Barta and Temple with polynomials for a quadratic-plus-quartic potential in a disc

(a) A particle in the unit disc, with ψ = 0 on the boundary, has H = −∇² + V with V = 4r² + 12r⁴ (ħ²/2m = 1). E₀ is its lowest energy with angular momentum ℓ = 1. Enclose E₀.
(b) As in (a), with V = 12r² + 12r⁴.

Bounds are rounded outwards (lower ones down, upper ones up), the second level without V is rounded down, and energy variances are rounded up. Gaps and percentages come from the rounded numbers as printed.

(a) Writing ψ = re^(iθ)f(r) makes f a radial function in 4 dimensions, with ∇²f = f″ + 3f′/r and weight r³.

If f > 0 inside, Barta's inequality gives E₀ ≥ inf U, where U = Hf/f.

For f = (1 − r²)(1 − r²/2) = 1 − 3r²/2 + r⁴/2, Hf = 12 − 8r² + 6r⁴ − 16r⁶ + 6r⁸, and
  (2 − r²)(U − 12) = 20r² + 20r⁴ − 12r⁶ = r⁴(20 − 12r²) + 20r² ≥ 0
so E₀ ≥ 12.

For f = (1 − r²)(1 − 23r²/20 + r⁴/2) = 1 − 43r²/20 + 33r⁴/20 − r⁶/2, Hf = 86/5 − 178r²/5 + 137r⁴/5 − 96r⁶/5 + 89r⁸/5 − 6r¹⁰, and
  (1 − r)(1 + r)(20 − 23r² + 10r⁴)(U − 86/5) = 138r²/5 − 98r⁴/5 − 212r⁶ + 356r⁸ − 120r¹⁰ = r²(r² − 3/5)²[r²(212 − 120r²) + 348/5] + 16r²(r² − 31/80)² + 283r²/2000 ≥ 0
so E₀ ≥ 86/5 = 17.2.

Without V the second level of this sector is j² > 49, with j the second zero of the Bessel function of order 1. As
  V = 4r² + 12r⁴ ≥ 0
H's second level is E₁ ≥ 49 = ρ. If E₁ ≥ ρ, then (H − E₀)(H − ρ) ≥ 0, so a state of mean energy η < ρ and variance σ² gives Temple's bounds η − σ²/(ρ − η) ≤ E₀ ≤ η.

For f = 1 − 21r²/10 + 3r⁴/2 − 2r⁶/5, (H − 18)f = −6/5 + 29r²/5 − 21r⁴/5 − 12r⁶ + 82r⁸/5 − 24r¹⁰/5. Averaging over the normalized measure, ⟨rⁿ⟩ = 4/(n + 4). Then
  ‖f‖² = ⟨1 − 21r²/5 + 741r⁴/100 − 71r⁶/10 + 393r⁸/100 − 6r¹⁰/5 + 4r¹²/25⟩ = 1 − 14/5 + 741/200 − 71/25 + 131/100 − 12/35 + 1/25 = 101/1400
  (f, (H − 18)f) = ⟨−6/5 + 208r²/25 − 909r⁴/50 + 6r⁶ + 1649r⁸/50 − 1389r¹⁰/25 + 987r¹²/25 − 344r¹⁴/25 + 48r¹⁶/25⟩ = −6/5 + 416/75 − 909/100 + 12/5 + 1649/150 − 2778/175 + 987/100 − 688/225 + 48/125 = −221/7875
  ‖(H − 18)f‖² = ⟨36/25 − 348r²/25 + 1093r⁴/25 − 498r⁶/25 − 4023r⁸/25 + 7564r¹⁰/25 − 1236r¹²/25 − 8832r¹⁴/25 + 9604r¹⁶/25 − 3936r¹⁸/25 + 576r²⁰/25⟩ = 36/25 − 232/25 + 1093/50 − 996/125 − 1341/25 + 15128/175 − 309/25 − 5888/75 + 9604/125 − 7872/275 + 96/25 = 2171/57750
so η = 18 + (−221/7875)/(101/1400) = 80042/4545 and σ² = (2171/57750)/(101/1400) − (1768/4545)² < 0.37. Thus E₀ ≥ 80042/4545 − 0.37/(49 − 80042/4545) > 17.5992.

So 17.5992 ≤ E₀ ≤ 17.6111, a gap of 0.080% of the kinetic energy (14.8). Numerically (uncertified) E₀ ≈ 17.60789. On the same scale the lower bounds 12.0000, 17.2000 and 17.5992 miss it by 38%, 2.8% and 0.059%, and the upper by 0.022%.

(b) For f = (1 − r²)(1 − r²/2) = 1 − 3r²/2 + r⁴/2, Hf = 12 − 6r⁴ − 12r⁶ + 6r⁸, and
  (2 − r²)(U − 12) = 36r² + 12r⁴ − 12r⁶ = 12r⁴(1 − r²) + 36r² ≥ 0
so E₀ ≥ 12.

For f = (1 − r²)(1 − 27r²/20 + 7r⁴/10) = 1 − 47r²/20 + 41r⁴/20 − 7r⁶/10, Hf = 94/5 − 186r²/5 + 87r⁴/5 − 18r⁶/5 + 81r⁸/5 − 42r¹⁰/5, and
  (1 − r)(1 + r)(20 − 27r² + 14r⁴)(U − 75/4) = 1 + 549r²/4 − 1683r⁴/4 + 381r⁶/2 + 324r⁸ − 168r¹⁰ = r²(r² − 1/2)²[(1 − r²)(12 + 168r²) + 3023/32] + (9025/32)r²(r² − 119/190)² + 1 ≥ 0
so E₀ ≥ 75/4 = 18.75.

As
  V = 12r² + 12r⁴ ≥ 0
H's second level is E₁ ≥ 49 = ρ.

For f = 1 − 9r²/4 + 7r⁴/4 − r⁶/2, (H − 20)f = −2 + 15r² − 26r⁴ + 4r⁶ + 15r⁸ − 6r¹⁰. Averaging over the normalized measure, ⟨rⁿ⟩ = 4/(n + 4). Then
  ‖f‖² = ⟨1 − 9r²/2 + 137r⁴/16 − 71r⁶/8 + 85r⁸/16 − 7r¹⁰/4 + r¹²/4⟩ = 1 − 3 + 137/32 − 71/20 + 85/48 − 1/2 + 1/16 = 31/480
  (f, (H − 20)f) = ⟨−2 + 39r²/2 − 253r⁴/4 + 359r⁶/4 − 47r⁸ − 79r¹⁰/4 + 151r¹²/4 − 18r¹⁴ + 3r¹⁶⟩ = −2 + 13 − 253/8 + 359/10 − 47/3 − 79/14 + 151/16 − 4 + 3/5 = 1/336
  ‖(H − 20)f‖² = ⟨4 − 60r² + 329r⁴ − 796r⁶ + 736r⁸ + 266r¹⁰ − 944r¹² + 432r¹⁴ + 177r¹⁶ − 180r¹⁸ + 36r²⁰⟩ = 4 − 40 + 329/2 − 1592/5 + 736/3 + 76 − 236 + 96 + 177/5 − 360/11 + 6 = 7/66
so η = 20 + (1/336)/(31/480) = 4350/217 and σ² = (7/66)/(31/480) − (10/217)² < 1.65. Thus E₀ ≥ 4350/217 − 1.65/(49 − 4350/217) > 19.989.

So 19.989 ≤ E₀ ≤ 20.047, a gap of 0.38% of the kinetic energy (15.1). Numerically (uncertified) E₀ ≈ 20.0310. On the same scale the lower bounds 12.000, 18.750 and 19.989 miss it by 53%, 8.5% and 0.28%, and the upper by 0.11%.